A one-dimensional cluster A₂B₂ with contact forces

The real line holds two bosons A of mass 3 and two bosons B of mass 2. H = Σpᵢ²/2mᵢ + Σgᵢⱼδ(xᵢ − xⱼ) over six pairs (ħ = 1), where g(AA) = −2, g(AB) = −2 and g(BB) = −1. Is A₂B₂ stable, and where is the bottom E of its spectrum?

Decimal bounds, including those on the margin of stability, are rounded outwards (lower ones down, upper ones up). Percentages come from the printed bounds.

A pair of reduced mass μ has the cusp exp(−κ|x|), with κ = −μg: κ(AA) = 2 × 3/2 = 3, κ(AB) = 2 × 6/5 = 12/5 and κ(BB) = 1 × 1 = 1. So A₂ is bound at −½ × 3 × 2 = −3, AB is bound at −½ × 12/5 × 2 = −12/5 and B₂ is bound at −½ × 1 × 1 = −1/2.

Hall–Post: the internal kinetic energy is the sum of the pairs' relative ones with weights (mᵢ + mⱼ)/10, and each weight divides that pair's energy. That gives E ≥ −3/(3/5) − 4 × (12/5)/(1/2) − (1/2)/(2/5) = −509/20 = −25.4500.

Barta: E is at least the least Hψ/ψ of any positive ψ. The product ψ of the six cusps cancels every δ, and decays in each gap at the rate a = Σκ of the pairs spanning it. With vᵢ = −∂ᵢ ln ψ/mᵢ, the four orderings up to reflection have
ordering | a | v | Hψ/ψ = −Σ½mv² | probability
AABB | 39/5, 48/5, 29/5 | −13/5, −3/5, 19/10, 29/10 | −507/50 − 27/50 − 361/100 − 841/100 = −227/10 | 0.3096
ABAB | 39/5, 44/5, 29/5 | −13/5, −1/2, 1, 29/10 | −507/50 − 1/4 − 3/2 − 841/100 = −203/10 | 0.3377
ABBA | 39/5, 44/5, 39/5 | −13/5, −1/2, 1/2, 13/5 | −507/50 − 1/4 − 1/4 − 507/50 = −1039/50 | 0.1256
BAAB | 29/5, 44/5, 29/5 | −29/10, −1, 1, 29/10 | −841/100 − 3/2 − 3/2 − 841/100 = −991/50 | 0.2271
The least value, in AABB, proves E ≥ −227/10 = −22.7000. The probabilities go as 1/Πa, halved for ABBA and BAAB with no separate mirror image, and averaging with their unrounded values gives E ≤ −187479/8930 ≤ −20.9942.

The v need not be a gradient. Squaring ∂ᵢ + mᵢvᵢ proves E ≥ −max Σ½mv² whenever the separation speeds of two neighbours, before and after their exchange, add up to at least −2g: 4 for AA, 4 for AB and 2 for BB. The optimum rounds to this, with v reversed and negated in mirror images.
ordering | v | Σ½mv²
AABB | −2.53, −0.53, 1.79, 2.79 | 21.0109
ABAB | −2.62, −0.62, 1.06, 2.94 | 21.01
ABBA | −2.62, −0.5, 0.5, 2.62 | 21.0932
BAAB | −3, −1, 1, 3 | 21
In ABAB, for instance, AB has 2 + 2 = 4 with BAAB, BA has 1.68 + 2.32 = 4 with AABB and AB has 1.88 + 2.12 = 4 with ABBA. Hence E ≥ −21.0932.

For an upper bound, let the rate in a gap depend freely on the two groups that it separates: a = 7.8 for A–AB₂, 5.8 for B–A₂B, 9.4 for A₂–B₂ and 8.9 for AB–AB.
ordering | probability | v | Σ½mv² | contacts Σga
AABB | 0.3166 | −2.6, −8/15, 1.8, 2.9 | 22.22 | −15.6 − 18.8 − 5.8 = −40.2
ABAB | 0.3343 | −2.6, −0.55, 31/30, 2.9 | 20.45 | −15.6 − 17.8 − 11.6 = −45
ABBA | 0.1243 | −2.6, −0.55, 0.55, 2.6 | 20.89 | −15.6 − 8.9 − 15.6 = −40.1
BAAB | 0.2248 | −2.9, −31/30, 31/30, 2.9 | 20.02 | −11.6 − 17.8 − 11.6 = −41
The unrounded entries give E ≤ −21.0034, and sums of 3, 8 and 24 such functions, with identical particles told apart and then symmetrized, give −21.0071, −21.0092 and −21.0105 (0.78 s).

Against E ≤ −21.0105, relative gaps are 21% for Hall–Post, 8.0% for Barta and 0.038% for the unrounded v, whose bound is −21.0185 (10 ms). Uncertified, the optimum's multipliers (and the trial state) give probability 0.331 (0.335) to ABAB, 0.328 (0.322) to AABB and 0.216 (0.219) to BAAB, the trial state's three likeliest orderings, while ⟨δ⟩ is 4.44 (4.44) for AA, 3.78 (3.77) for AB and 2.93 (2.95) for BB.

The same bound on the fragments gives thresholds of at least −10.3900 for B + A₂B, at least −6.6442 for A + AB₂, −24/5 for AB + AB and −7/2 for A₂ + B₂. So A₂B₂ is stable, by at least 10.6205, or about 51% of |E|.